Twelve bosons on Haldane's sphere at 2l = 10 with V₀ and V₂ repulsion

N = 12 bosons share the 11 orbitals of one Landau level on a sphere, a finite shell with l = 5. That is the value 2l = N − 2 of the Moore–Read ν = 1 state. With n_m the number of pairs of angular momentum 2l − m (m even), and Haldane's pseudopotentials V_m as coefficients,
H = n₀ + 0.25 n₂.
Bound the ground-state energy E.

Bounds are rounded outwards (lower ones down, upper ones up), and the certificate's constant down. Gaps come from the printed numbers.

The 6 numbers n_m ≥ 0 sum to 66. Spread evenly over the pair states they give 25.25, the mean energy of all 646,646 states. The occupations 30000600003 of the L_z orbitals give E ≤ 17.75. An unrestricted condensate (50 ms) gives E ≤ 19.66. The best vector in 16,660 occupation states (0.5 s) gives E ≤ 14.45. Gaps to the best upper bound are given as shares of the 10.80 gained below that mean.

Minimizing ⟨H⟩ over mean n_m, under conditions that every state obeys, bounds E from below. The rank-k density multipole has the square G_k = 12 + 2 Σ R_k(m) n_m ≥ 0, where the 6j symbol in R_k(m) = 11(−1)^m{5 5 10−m; 5 5 k} makes it a polynomial in x = (10 − m)(11 − m)/60 − 1: R₁ = x, R₂ = (60 x² + x − 20)/39.
With G₁ alone, the minimum 6.90 has n₂ = 27.6 and n₄ = 38.4, where R₁ ≈ 0.200, −0.300 and G₁ = 0. Dually, with rounded multipliers, every V_m ≥ 0.1500 + 0.5000 R₁, and Σ R_k n_m ≥ −6, so E ≥ 66·0.1500 − 6·0.5000 ≥ 6.90.
With G₁ and G₂ alone, the minimum 12.60 has n₀ ≈ 0.172, n₂ = 945/19 and n₁₀ = 177/11, where R₂ ≈ 0.577, −0.446, 1.000 and G₁ = G₂ = 0. Dually, again with rounded multipliers, every V_m ≥ 0.2793 + 0.6253 R₁ + 0.3460 R₂, so E ≥ 66·0.2793 − 6·0.9713 ≥ 12.60.
With G₁, …, G₃ alone, the minimum 13.60 has n₀ ≈ 7.60, n₂ = 24, n₄ ≈ 24.66 and n₁₀ = 750/77, where R₃ ≈ 0.330, −0.338, 0.379, −1.000 and G₁ = G₂ = G₃ = 0.
With G₁, …, G₅ alone, the minimum 13.64 has n₀ ≈ 7.50, n₂ ≈ 24.57, n₄ = 402/17, n₈ ≈ 2.10 and n₁₀ = 90/11, where R₅ ≈ 0.058, 0.423, −0.378, 0.141, −1.000 and G₁ = G₂ = G₃ = G₅ = 0.
Each row gives the bound, and the multipole that its minimum violates most, both from unrounded n_m.
conditions | E ≥ | gap | worst multipole | time
G_k, k ≤ 1 | 6.90 | 70% | G₂ = −42 | <1 ms
G_k, k ≤ 2 | 12.60 | 17% | G₃ = −54 | <1 ms
G_k, k ≤ 3 | 13.60 | 7.9% | G₅ = −4.9 | <1 ms
G_k, k ≤ 4 | 13.60 | 7.9% | G₅ = −4.9 | <1 ms
G_k, k ≤ 5 | 13.64 | 7.5% | all ≥ 0 | <1 ms

A rounded certificate for the full linear program subtracts
0.292 G₁ + 0.174 G₂ + 0.022 G₃ + 0.008 G₅
from H, leaving the constant −5.9520 and pair energies ≥ 0.2960. So E ≥ 66·0.2960 − 5.9520 ≥ 13.58. The best trial state's excess of 0.87 over that sits, by unrounded values, in G₂ (30%), G₅ (23%), n₆ (21%) and G₃ (20%), with the other 6% in smaller terms. The unrounded certificate, which isn't printed, proves the stronger 13.64.

In all, 13.64 ≤ E ≤ 14.45, with the lower bound from the unrounded certificate.

The mean n_m at each optimum, and the structure factor from all the unrounded n_m (uncertified):
m | x | spread evenly | linear program | best trial
0 | 0.83 | 21.00 | 7.50 | 8.08
2 | 0.20 | 17.00 | 24.57 | 25.47
4 | −0.30 | 13.00 | 23.65 | 16.11
6 | −0.67 | 9.00 | 0 | 8.04
8 | −0.90 | 5.00 | 2.10 | 6.76
10 | −1.00 | 1.00 | 8.18 | 1.55
G_k/12 for k = 1, …, 10, linear program: 0, 0, 0, 3.85, 0, 3.30, 1.94, 3.77, 0.20, 2.63.
Best trial: 0.00, 0.12, 0.65, 2.09, 2.10, 2.28, 2.45, 2.10, 1.86, 2.16.

With the same H and other fluxes:
2l | E ≥ | E ≤
8 | 18.12 | 18.72
9 | 15.78 | 16.57
10 | 13.64 | 14.45
11 | 11.90 | 12.95
The cusp E(9) + E(11) − 2E(10) lies between −1.22 and 2.24, which leaves its sign open.